Raising a lower bound for paired electrons, a few operators at a time: 6 electrons in 7 orbitals of TiH₄ with its Ti–H2, Ti–H3, Ti–H4 and Ti–H5 bonds stretched to 2.65 Å

TiH₄, tetrahedral at the metal, with its Ti–H2, Ti–H3, Ti–H4 and Ti–H5 bonds stretched from 1.73 to 2.65 Å. We keep 6 electrons in 7 localized RHF/def2-SVP orbitals, and freeze the other 20. Filled in the mean field: 1 = σ(Ti–H2), 2 = σ(Ti–H3), 3 = σ(Ti–H5). Empty: 4 = dx²−y²(Ti), 5 = σ*(Ti–H2), 6 = σ*(Ti–H3), 7 = σ*(Ti–H5).

We keep only the states in which every orbital is empty or holds a pair (seniority zero), so that each orbital is a pseudospin. Let b_p remove the pair from orbital p, and n_p = b_p†b_p. Operators on different orbitals commute, b_p b_p = 0 and b_p b_p† = 1 − n_p. Then H = Σ ε_p n_p + Σ_(p<q) [V_pq n_p n_q + K_pq (b_p†b_q + b_q†b_p)], where ε is the energy of a pair, V the repulsion of two pairs and K the exchange integral. It is defined by these rounded values, in millihartree, and any others are zero.
ε1 = −2631, ε2 = −2631, ε3 = −2631, ε4 = −2932, ε5 = −2670, ε6 = −2670, ε7 = −2670
V12 = 728, V13 = 728, V14 = 1184, V15 = 1189, V16 = 935, V17 = 935, V23 = 728, V24 = 1184, V25 = 935, V26 = 1189, V27 = 935, V34 = 1184, V35 = 935, V36 = 935, V37 = 1189, V45 = 1691, V46 = 1691, V47 = 1691, V56 = 1251, V57 = 1251, V67 = 1251
K12 = 2, K13 = 2, K14 = 6, K15 = 135, K16 = 6, K17 = 6, K23 = 2, K24 = 6, K25 = 6, K26 = 135, K27 = 6, K34 = 6, K35 = 6, K36 = 6, K37 = 135, K45 = 13, K46 = 13, K47 = 13, K56 = 16, K57 = 16, K67 = 16

E₀ is the lowest energy of this H for 3 pairs. Leaving out states can only raise the energy, so a lower bound for this H is not one for the whole active space. ⟨H⟩ is linear in the moments, the expectation values of normal-ordered products. As H is real, we can take the state to be real, so that a product and its adjoint have the same moment. Minimizing ⟨H⟩ over all values of the moments that meet a chosen set of necessary conditions is a semidefinite program, and gives a lower bound (the moment or sum-of-squares hierarchy, or bootstrap).

The conditions that we impose are:
- Products of occupations have the moments of some probability distribution over determinants with 3 pairs. Any other moment has the box bounds ±0.5.
- The square O†O has ⟨O†O⟩ ≥ 0 for every real combination O of the operators in a chosen basis, so that their moment matrix ⟨A†B⟩ is positive semidefinite. The basis can hold products of b, b† and n on up to two orbitals. The matrix has a block for each change in the number of pairs: b (with nb), b† (with nb†), b†b (with 1, n and nn), bb and b†b†. A moment enters the program when it first appears in H or in a condition, so a larger basis can bring new unknowns. So we test a candidate on the known part of its matrix, leaving out the operators whose products with it are new moments.

This H is small enough to diagonalize, so we do that first. To make a trial state, we take the main kets of the exact lowest state, and optimize and round their amplitudes. This trial state, which we don't normalize, gives an upper bound. Its kets list the orbitals that hold a pair.
ψ = 50|1 2 3⟩ − 16|2 3 5⟩ − 16|1 3 6⟩ − 16|1 2 7⟩ + 4|3 5 6⟩ + 4|2 5 7⟩ + 4|1 6 7⟩
Its energy is U ≈ −5836.397, and its correlation energy, counted from its first ket, is 127. The orbitals hold 1.83, 1.83, 1.83, 0.00, 0.17, 0.17 and 0.17 electrons. By the gap we mean U minus the lower bound, and by a gain or loss a rise or fall of the lower bound. We also use E₀ to judge our progress and decide when to stop.

We start with these operators in the basis:
Block b†: b1†, b2†, b3†, b4†, b5†, b6†, b7†
The bound is then −5883.7.

At each step we look for single operators or small groups that would rule out the current minimizer, and shortlist them, mainly by cheap estimates that use ψ. We try each candidate by solving again, and keep the one that raises the bound most per operator. Those that we show or work through are picked afterwards: the winner, and a sample that favours large gains and violations. Choices are made before rounding, and ties or very near ties are broken arbitrarily. Gains, losses and computed bounds follow from the rounded gaps, so a very small gain or loss shows as zero. Moments, matrix entries, weights and other diagnostics are each rounded from unrounded values, so they can disagree in the last digits, or show as zero when small. Numbers are computed in floating point unless they are called proved. Proved bounds are rounded outwards, and the windows between them come from the printed numbers, as do percentages. By the minimizer we mean the optimal moments, taken near their analytic centre if they aren't unique.

If a square averages to −v at the minimizer, forcing it up to zero should raise the bound by about kv²/2, where k is its stiffness. A new operator often gains more than that, since it allows other squares too. One extra solve gives the stiffness of every square: 1/k = gᵀ(∇²Φ)⁻¹g, where g is the gradient of that average with respect to the independent moments, and Φ = −μ Σ log det is the interior-point solver's barrier, summed over the blocks and scalar inequalities, at the central path's point with μ = gap/200. These estimates can be a poor guide, so we leave them out at steps where box bounds account for much of the gap, and out of a step's table, or its set of worked examples, if that has an estimate far above the gap.

Step 1. The gap is 47.3. We try 28 candidates, and show 15.
(a) The minimizer has ⟨b5†b6⟩ = −0.33 (0.00 in ψ; coefficient 32 in ⟨H⟩, counting every term with this moment), ⟨b5†b7⟩ = −0.33 (0.00 in ψ; coefficient 32 in ⟨H⟩), ⟨b6†b7⟩ = −0.33 (0.00 in ψ; coefficient 32 in ⟨H⟩), ⟨n5⟩ = 0.08, ⟨n6⟩ = 0.08 and ⟨n7⟩ = 0.08. For O = b5 + b6 + b7,
⟨O†O⟩ = ⟨n5⟩ + ⟨n6⟩ + ⟨n7⟩ + 2⟨b5†b6⟩ + 2⟨b5†b7⟩ + 2⟨b6†b7⟩ = 0.08 + 0.08 + 0.08 − 0.66 − 0.66 − 0.66 = −1.74, against 0.26 in ψ.
Adding b5, b6 and b7 would give the enlarged matrix the lowest eigenvalue −0.57, whose eigenvector's square has stiffness 76, which suggests a gain of 12. They gain 7.3.
(b) The minimizer has ⟨b4†b6⟩ = −0.30 (0.00 in ψ; coefficient 26 in ⟨H⟩), ⟨b4†b7⟩ = −0.30 (0.00 in ψ; coefficient 26 in ⟨H⟩) and ⟨n4⟩ = 0. For O = b4 + 0.9 b6 + 0.9 b7,
⟨O†O⟩ = ⟨n4⟩ + 0.81⟨n6⟩ + 0.81⟨n7⟩ + 1.8⟨b4†b6⟩ + 1.8⟨b4†b7⟩ + 1.62⟨b6†b7⟩ = 0.00 + 0.06 + 0.06 − 0.54 − 0.54 − 0.53 = −1.49, against 0.14 in ψ.
Adding b4, b6 and b7 would give eigenvalue −0.56 and stiffness 56, so we expect 8.8. They gain 5.7.
(c) The minimizer has ⟨b3†b5⟩ = 0.100 (0.00 in ψ; coefficient 12 in ⟨H⟩), ⟨n5⟩ = 0.083 and ⟨n3n5⟩ = 0.083. For O = n5b3† − 0.1 b5†,
⟨O†O⟩ = [⟨n5⟩ − ⟨n3n5⟩] + 0.01[1 − ⟨n5⟩] − 0.2⟨b3†b5⟩ = 0.0000 + 0.0092 − 0.0200 = −0.0108, against 0.014 in ψ.
Adding n5b3† would bring in 5 new moments, and give eigenvalue −0.012 and stiffness 2300, so we expect 0.2. It gains 0.0.
Gains from other candidates: n6 and b6†b7 → 0.0; b4, b5 and b6 → 5.7; n6b1† → 0.0; n5b2† → 0.0; n7b2† → 0.0; n6b3† → 0.0; n4b5† → 0.0; n4b5† and n5b4† → 0.0; n6b4† → 0.0; n4b7† → 0.0; n6b5† → 0.0; n7b6† → 0.0.
We keep b5, b6 and b7.

The dual solution is a certificate: it writes ⟨H⟩ as the bound plus nonnegative terms, such as weighted squares. A term's slack is its value in ψ, so the slacks add up to the gap and show where the bound, or ψ, falls short. In a tight certificate, an operator's square can therefore have a large weight only if the operator nearly annihilates ψ. A certificate's split into squares isn't unique, so squares that we quote in different places can come from different splits.

Step 2. The gap is 40.0. We try 25 candidates, and show 9.
Terms with most slack, taking at most one from each block: 22(0.5 + ⟨b4†b5⟩) has 11; 22(0.5 + ⟨b4†b6⟩) has 11; 22(0.5 + ⟨b4†b7⟩) has 11.
(a) The minimizer has ⟨b4†b5⟩ = −0.5 (0.00 in ψ; coefficient 26 in ⟨H⟩), ⟨b4†b6⟩ = −0.5 (0.00 in ψ; coefficient 26 in ⟨H⟩), ⟨n4⟩ = 0, ⟨n5⟩ = 0.09, ⟨n6⟩ = 0.09 and ⟨b5†b6⟩ = −0.05. For O = b4 + 0.7 b5 + 0.7 b6,
⟨O†O⟩ = ⟨n4⟩ + 0.49⟨n5⟩ + 0.49⟨n6⟩ + 1.4⟨b4†b5⟩ + 1.4⟨b4†b6⟩ + 0.98⟨b5†b6⟩ = 0.00 + 0.04 + 0.04 − 0.70 − 0.70 − 0.05 = −1.37, against 0.09 in ψ.
Adding b4 would constrain ⟨b4†b5⟩, ⟨b4†b6⟩ and ⟨b4†b7⟩, whose box-bound terms have slack 10.9 + 10.9 + 10.9 = 32.7. It gains 32.6.
(b) The minimizer has ⟨b4†b7⟩ = −0.5 (0.00 in ψ; coefficient 26 in ⟨H⟩), ⟨n7⟩ = 0.09 and ⟨n4n7⟩ = 0. For O = b7†b4 + 0.9 n7,
⟨O†O⟩ = [⟨n4⟩ − ⟨n4n7⟩] + 0.81⟨n7⟩ + 1.8⟨b4†b7⟩ = 0.00 + 0.07 − 0.90 = −0.83, against 0.070 in ψ.
Adding b7†b4 and n7 would constrain ⟨b4†b7⟩, whose box-bound term has slack 10.9. They gain 10.8.
Gains from other candidates: the constant, b4†b7 and b6†b4 → 14.8; n4 and b4†b5 → 10.8; b2 → 1.1; n4b3† → 3.7; n4b5† and n5b4† → 10.8; n4b7† → 10.3; n7b4† → 4.3.
We keep b4.

Step 3. The gap is 7.40. We try 18 candidates, and show 3.
Slack in each block or other part of the certificate, leaving out any that rounds to zero: determinants 1.6, b 3.2, b† 2.6.
(a) The minimizer has ⟨b5†b6⟩ = −0.049 (0.00 in ψ; coefficient 32 in ⟨H⟩), ⟨b5†b7⟩ = −0.049 (0.00 in ψ; coefficient 32 in ⟨H⟩), ⟨b6†b7⟩ = −0.05 (0.00 in ψ; coefficient 32 in ⟨H⟩), ⟨n1⟩ = 0.90, ⟨n5⟩ = 0.098, ⟨n6⟩ = 0.10, ⟨n7⟩ = 0.10, ⟨b1†b5⟩ = −0.297, ⟨b1†b6⟩ = 0.01 and ⟨b1†b7⟩ = 0.01. For O = b5 + 0.5 b6 + 0.5 b7 + 0.3 b1,
⟨O†O⟩ = ⟨n5⟩ + 0.25⟨n6⟩ + 0.25⟨n7⟩ + 0.09⟨n1⟩ + ⟨b5†b6⟩ + ⟨b5†b7⟩ + 0.6⟨b1†b5⟩ + 0.5⟨b6†b7⟩ + 0.3⟨b1†b6⟩ + 0.3⟨b1†b7⟩ = 0.229 (diagonal) − 0.295 (cross terms) = −0.066, against 0.045 in ψ.
Adding b1 would give eigenvalue −0.044 and stiffness 2400, so we expect 2.3. It gains 1.36.
(b) The minimizer has ⟨n3⟩ = 0.90, ⟨n7⟩ = 0.098, ⟨b3†b5⟩ = 0.01 and ⟨b3†b7⟩ = −0.297. For O = b7 + 0.4 b5 + 0.3 b3,
⟨O†O⟩ = ⟨n7⟩ + 0.16⟨n5⟩ + 0.09⟨n3⟩ + 0.8⟨b5†b7⟩ + 0.6⟨b3†b7⟩ + 0.24⟨b3†b5⟩ = 0.098 + 0.016 + 0.081 − 0.039 − 0.178 + 0.002 = −0.020, against 0.015 in ψ.
Adding b3 would give eigenvalue −0.044 and stiffness 2400, so we expect 2.3. It gains 1.36.
Gains from other candidates: b2 → 1.36.
We keep b1. To see why b5 and b1 go together, note that b5|2 3 5⟩ = b1|1 2 3⟩. These kets have amplitudes −16 and 50 in ψ, so they cancel in b5 + 0.32 b1. Its square averages to 0.0013 in ψ, against 0.087 for b5 alone. The new certificate has b1 in the square of b5 + 0.95 b4 + 0.9 b6 + 0.33 b1 + …, with weight 15, and its cross terms with b1 supply 10 of the coefficient 12 of ⟨b1†b4⟩ in ⟨H⟩.

Step 4. The gap is 6.04. We try 18 candidates, and show 2.
Terms with most slack: the square of b5 + 0.9 b6 + 0.9 b7 + 0.81 b4 + … with weight 15 has 2.1; the square of b2† + b3† + 0.34 b6† + 0.34 b7† + … with weight 195 has 1.3; 109⟨n1n6n7⟩ has 0.5.
Gains from some candidates: b2 → 2.38; b3 → 2.38.
We keep b2. Note that b6|1 3 6⟩ = b2|1 2 3⟩. These kets have amplitudes −16 and 50 in ψ, so they cancel in b6 + 0.32 b2. Its square averages to 0.0013 in ψ, against 0.087 for b6 alone. The new certificate has b2 in the square of b6 + 0.32 b2 + 0.08 b5 + 0.07 b4 + …, with weight 232, and its cross terms with b2 supply 150 of the coefficient 270 of ⟨b2†b6⟩ in ⟨H⟩.

Step 5. The gap is 3.66. We try 20 candidates, and show 1.
Slack by part: determinants 1.58, b 0.80, b† 1.28.
Terms with most slack: the square of b3† + 0.32 b7† + 0.12 b1† + 0.12 b2† + … with weight 392 has 0.8; 109⟨n1n6n7⟩ has 0.5; 109⟨n2n5n7⟩ has 0.5.
The minimizer has ⟨b4†b7⟩ = −0.005 (0.000 in ψ; coefficient 26 in ⟨H⟩), ⟨b3†b7⟩ = −0.293 (−0.280 in ψ; coefficient 270 in ⟨H⟩), ⟨b3†b4⟩ = −0.013 (0.000 in ψ; coefficient 12 in ⟨H⟩), ⟨n3⟩ = 0.90, ⟨n4⟩ = 0.000 and ⟨n7⟩ = 0.095. For O = b4 + b7 + 0.3 b3,
⟨O†O⟩ = ⟨n4⟩ + ⟨n7⟩ + 0.09⟨n3⟩ + 2⟨b4†b7⟩ + 0.6⟨b3†b4⟩ + 0.6⟨b3†b7⟩ = 0.0000 + 0.0950 + 0.0810 − 0.0100 − 0.0078 − 0.1758 = −0.0176, against 0.0011 in ψ.
Adding b3 would give eigenvalue −0.013 and stiffness 5200, so we expect 0.44. It gains 0.40.
We keep b3. Note that b7|1 2 7⟩ = b3|1 2 3⟩. These kets have amplitudes −16 and 50 in ψ, so they cancel in b7 + 0.32 b3. Its square averages to 0.0013 in ψ, against 0.087 for b7 alone. The new certificate has b3 in the square of b7 + 0.32 b3 + 0.05 b5 + 0.05 b6 + …, with weight 418, and its cross terms with b3 supply all of the coefficient 270 of ⟨b3†b7⟩ in ⟨H⟩.

Step 6. The gap is 3.26. We try 36 candidates, and show 6.
Gains from some candidates: n1 and b1†b6 → 0.00; n2, b2†b5 and n3n5 → 0.00; n1b6 → 0.00; n2b7 → 0.00; n6b1† → 0.00; n5b2† → 0.00.
A larger group can help where its members can't. So when progress is slow, we may also add many of a block's operators at once, and repeatedly drop those that the certificate needs least. Of the groups along the way that are small enough for one step (never over 14) and keep over 15% of the gain that the pruning starts with, we take the one that gains most per operator. Blocks that lack fewer than four operators are left out. A dash means that the operators added gain too little to be worth pruning, or that pruning left no such group. In blocks b†b, b and b† the pruning starts from only 40 of the missing operators.
block | missing operators | gain from all | group left by pruning | its gain | per operator
b†b | 71 | 2.48 | – | – | –
b | 42 | 2.48 | n1b5, n2b6, n3b7, n5b2, n5b3, n5b4, n5b6, n5b7, n6b3, n6b7 | 2.24 | 0.22
b† | 42 | 2.47 | – | – | –
bb | 21 | 0.00 | – | – | –
b†b† | 21 | 0.00 | – | – | –
We keep n1b5, n2b6, n3b7, n5b2, n5b3, n5b4, n5b6, n5b7, n6b3 and n6b7.

With 17 operators added, the bound is −5837.415 and the gap is 1.018. We stop here, because little is left to gain in this way.

Gains from completing one block: b†b → 0.238; b → 0.237; b† → 0.236; bb → 0.002; b†b† → 0.042.
Putting every allowed operator into the basis would leave a gap of 0.780.

For a proof in whole numbers, we take the conditions that we chose, and leave out operators or split blocks wherever that loses little. We then search for whole numbers near their sum-of-squares certificate for 20⟨H⟩, by lattice reduction and simulated annealing, having found nothing good enough for 10⟨H⟩. Each Gram matrix Z below is given by its lower triangle. It is positive semidefinite, since in Gaussian elimination every pivot is positive, and so Σ Z_AB ⟨A†B⟩ ≥ 0.

n5b6: 18834
b6: −8477 8513
b7: −436 320 8048
b5: 67 320 319 7362
n5b7: 759 −323 −2637 34 7242
n6b7: 133 11 −2643 0 −412 7235
b4: 0 260 260 260 0 0 4549
n5b2: 5367 −2686 −107 22 223 0 0 1547
b2: −2681 2700 122 122 −116 0 120 −850 857
b3: −162 120 2599 119 −845 −850 120 −41 45 840
b1: 0 120 120 2288 0 0 120 0 45 44 712
n6b3: 43 3 −1160 0 0 2010 0 0 0 −374 0 590
n5b3: 283 −121 −1140 15 1985 0 0 84 −43 −367 0 56 578
Pivots: 18834, 4698, 8035, 7324, 6355, 6105, 4517, 1.7, 0.21, 0.32, 0.28, 1.1, 1.8

b1†: 1289
b3†: −4 323
b5†: 412 1 132
b7†: 0 101 1 32
b2†: −5 −5 −2 −2 1
Pivots: 1289, 323, 0.30, 0.14, 0.41

Subtract the averages of all these from 20⟨H⟩. For example, these coefficients of 20⟨H⟩ split as follows:
⟨b1†b2⟩: 80 = 90 (b) − 10 (b†)
⟨b1†b3⟩: 80 = 88 (b) − 8 (b†)
⟨b1†b4⟩: 240 = 240 (b)
⟨b1†b5⟩: 5400 = 4576 (b) + 824 (b†)
⟨b1†b6⟩: 240 = 240 (b)
⟨b1†b7⟩: 240 = 240 (b)
⟨b2†b3⟩: 80 = 90 (b) − 10 (b†)
⟨b2†b4⟩: 240 = 240 (b)
⟨b2†b6⟩: 5400 = 5400 (b)
⟨b3†b7⟩: 5400 = 5198 (b) + 202 (b†)
The part of the remainder that has only occupations is −1777 − 52043⟨n1⟩ − 53476⟨n2⟩ − 53137⟨n3⟩ − 63189⟨n4⟩ − 60630⟨n5⟩ − 61913⟨n6⟩ − 61416⟨n7⟩ + 14560⟨n1n2⟩ + 14560⟨n1n3⟩ + 23680⟨n1n4⟩ + 23780⟨n1n5⟩ + 18700⟨n1n6⟩ + 18700⟨n1n7⟩ + 14560⟨n2n3⟩ + 23680⟨n2n4⟩ + 18853⟨n2n5⟩ + 23780⟨n2n6⟩ + 18700⟨n2n7⟩ + 23680⟨n3n4⟩ + 18856⟨n3n5⟩ + 18858⟨n3n6⟩ + 23780⟨n3n7⟩ + 33820⟨n4n5⟩ + 33820⟨n4n6⟩ + 33820⟨n4n7⟩ + 23140⟨n5n6⟩ + 23052⟨n5n7⟩ + 23071⟨n6n7⟩ − 112⟨n3n5n6⟩ + 824⟨n5n6n7⟩.
Its lowest values on determinants are −116753 on n1n2n3, −116752 on n1n2n7, −116752 on n1n3n6, −116751 on n2n3n5, −116715 on n3n5n6 and −116694 on n2n5n7.
Every other moment cancels.
So E₀ ≥ −116753/20. The computed bound was −5837.415, so this shorter proof gives up 0.235.

With the trial state, we have proved −5837.650 ≤ E₀ ≤ −5836.396, a window of 1.254, or 1.0% of ψ's correlation energy. Our earlier diagonalization gave E₀ ≈ −5837.177, so the lower bound is off by 0.473 and the upper by 0.781.